A ground-state bootstrap for the Heisenberg chain in a field

Each site n ∈ ℤ has a spin ½, with Pauli matrices Xₙ, Yₙ, Zₙ, and

H = Σₙ [YₙYₙ₊₁ + ZₙZₙ₊₁ + XₙXₙ₊₁ − 2 Zₙ].

Without a trial state, bound ⟨Zₙ⟩ and the energy per site, e, in every translation-invariant ground state.

Bounds are rounded outwards (lower ones down, upper ones up). Widths and percentages come from the printed bounds.

A ground state is stationary and no local operator A can lower its energy, so ⟨[H, A]⟩ = 0 and ⟨A†[H, A]⟩ ≥ 0. Here

[H, Xₙ] = 2i(−2Yₙ − Yₙ₋₁Zₙ + Zₙ₋₁Yₙ + YₙZₙ₊₁ − ZₙYₙ₊₁),
[H, Yₙ] = 2i(2Xₙ + Xₙ₋₁Zₙ − Zₙ₋₁Xₙ − XₙZₙ₊₁ + ZₙXₙ₊₁),
[H, Zₙ] = 2i(−Xₙ₋₁Yₙ + Yₙ₋₁Xₙ + XₙYₙ₊₁ − YₙXₙ₊₁).

A semidefinite program over locally translation-invariant density matrices on three spins gives only ⟨Zₙ⟩ ≥ −1. Each line adds one equation, or the real part of one inequality, rescaled and with its strings translated to the origin. It was picked for its gain and brevity, from up to 12 violated ones tried at that step. Its value at the previous optimum and the program's new bound follow. Any last steps that gained almost nothing are left out.
- A = X₁Y₂ + Y₁X₂ + iY₁Y₂: ⟨12Z₁ − 2X₁X₂ − Y₁Y₂ − 7Z₁Z₂ − 2Z₁Z₃ + X₁X₂Z₃ + Z₁X₂X₃ + 2Z₁Z₂Z₃⟩ ≥ 4 (was −23.00), and now ⟨Zₙ⟩ ≥ −0.342.
- A = 2X₁ + iY₁ − iY₂: ⟨12Z₁ − X₁X₂ − 2Y₁Y₂ − 7Z₁Z₂ − X₁X₂Z₃ + X₁Z₂X₃ + Y₁Z₂Y₃ − Z₁Y₂Y₃⟩ ≥ 4 (was −2.53), and now ⟨Zₙ⟩ ≥ −0.152.
- A = X₁ + iY₁: ⟨4Z₁ − X₁X₂ − Y₁Y₂ − 2Z₁Z₂⟩ ≥ 2 (was 1.25), and now ⟨Zₙ⟩ ≥ −0.129.

Starting afresh from ⟨Zₙ⟩ ≤ 1:
- A = 2Y₂ − 2iX₁Z₂ + Z₁Y₂: ⟨5Z₁ − 11X₁X₂ − 3Y₁Y₂ − 5Z₁Z₂ − 4X₁X₃ + X₁Z₂X₃ + Y₁Y₂Z₃ + Y₁Z₂Y₃ − Z₁X₂X₃ − 2Z₁Z₂Z₃⟩ ≥ 4 (was −2.00), and now ⟨Zₙ⟩ ≤ 0.786.
- A = 2X₁ − iY₁ + 2iZ₁Y₂: ⟨3Z₁ + X₁X₂ − 6Y₁Y₂ − 9Z₁Z₂ − 4Y₁Y₃ − X₁X₂Z₃ + X₁Z₂X₃ − Y₁Z₂Y₃ − Z₁Y₂Y₃⟩ ≥ 0 (was −4.85), and now ⟨Zₙ⟩ ≤ 0.715.
- A = X₁ − 2iY₁ − 2Z₁X₂: ⟨3Z₁ − 6X₁X₂ + Y₁Y₂ − 9Z₁Z₂ − 4X₁X₃ − X₁Z₂X₃ − Y₁Y₂Z₃ + Y₁Z₂Y₃ − Z₁X₂X₃⟩ ≥ 0 (was −1.37), and now ⟨Zₙ⟩ ≤ 0.705.
- A = 2X₂ + 2iY₁Z₂ − iZ₁Y₂: ⟨13Z₁ + X₁X₂ − 11Y₁Y₂ − 11Z₁Z₂ + 4X₁X₃ − 4Y₁Y₃ − 2Z₁Z₃⟩ ≥ 6 (was 5.53), and now ⟨Zₙ⟩ ≤ 0.701.

Starting afresh from e ≤ 3.001:
- A = X₁X₂ + iX₁Y₂ − Y₁Y₂: ⟨12Z₁ − 2X₁X₂ − 2Y₁Y₂ − 7Z₁Z₂ − 2Z₁Z₃ + Y₁Y₂Z₃ + Z₁X₂X₃ + 2Z₁Z₂Z₃⟩ ≥ 4 (was −23.00), and now e ≤ 0.156.
- A = Z₁ + Z₂ + Z₁Z₂: ⟨2X₁X₂ + 2Y₁Y₂ + X₁X₂Z₃ + Y₁Y₂Z₃ + Z₁X₂X₃ + Z₁Y₂Y₃⟩ ≤ 0 (was 4.93), and now e ≤ −0.573.
- A = X₁X₂ + Y₁Y₂ + Z₁Z₂: ⟨X₁X₂ + Y₁Y₂ + Z₁Z₂ − X₁X₃ − Y₁Y₃ − Z₁Z₃⟩ ≤ 0 (was 1.86), and now e ≤ −0.608.

The state may be averaged over complex conjugation and over the Pauli strings that commute with H, which settles many equations. With the remaining ones that fit the window (for single strings A within it), and the inequalities of all A on k adjacent spins, the bounds are as follows. Widths are those of e, relative to the estimate |e| ≈ 2.02019 from the trial state below.

spins | k | equations | ⟨Zₙ⟩ | e | width / |e| | time
3 | 2 | 2 | −0.072 to 0.637 | −2.334 to −1.361 | 48% | 0.06 s
4 | 3 | 10 | −0.001 to 0.534 | −2.135 to −1.657 | 24% | 0.2 s
5 | 3 | 44 | 0.095 to 0.491 | −2.132 to −1.730 | 20% | 0.7 s
6 | 3 | 184 | 0.113 to 0.472 | −2.0796 to −1.754 | 16% | 9 s

A matrix-product state of bond dimension 32 has ⟨Zₙ⟩ = 0.2638 and proves e ≤ −2.02019. On six spins:

conditions | ⟨Zₙ⟩
equations only | −1 to 1
equations, k = 1 | −0.094 to 1
equations, k = 2 | 0.022 to 0.635
equations, k = 3 | 0.113 to 0.472
e ≤ −2.02019 only | 0.124 to 0.400
equations, k = 3, e ≤ −2.02019 | 0.125 to 0.400

The interval from commutators, of width 0.359, is 1.3 times wider than the one from the trial energy, of width 0.276. On six spins positivity alone gives e ≥ −2.0811, and commutators raise that to −2.0796, closing about 2% of its gap to −2.02019. Without a trial state, the best bounds are 0.113 ≤ ⟨Zₙ⟩ ≤ 0.472 and −2.0796 ≤ e ≤ −1.754. They come from the first table's row for six spins. The programs' certificates are not printed.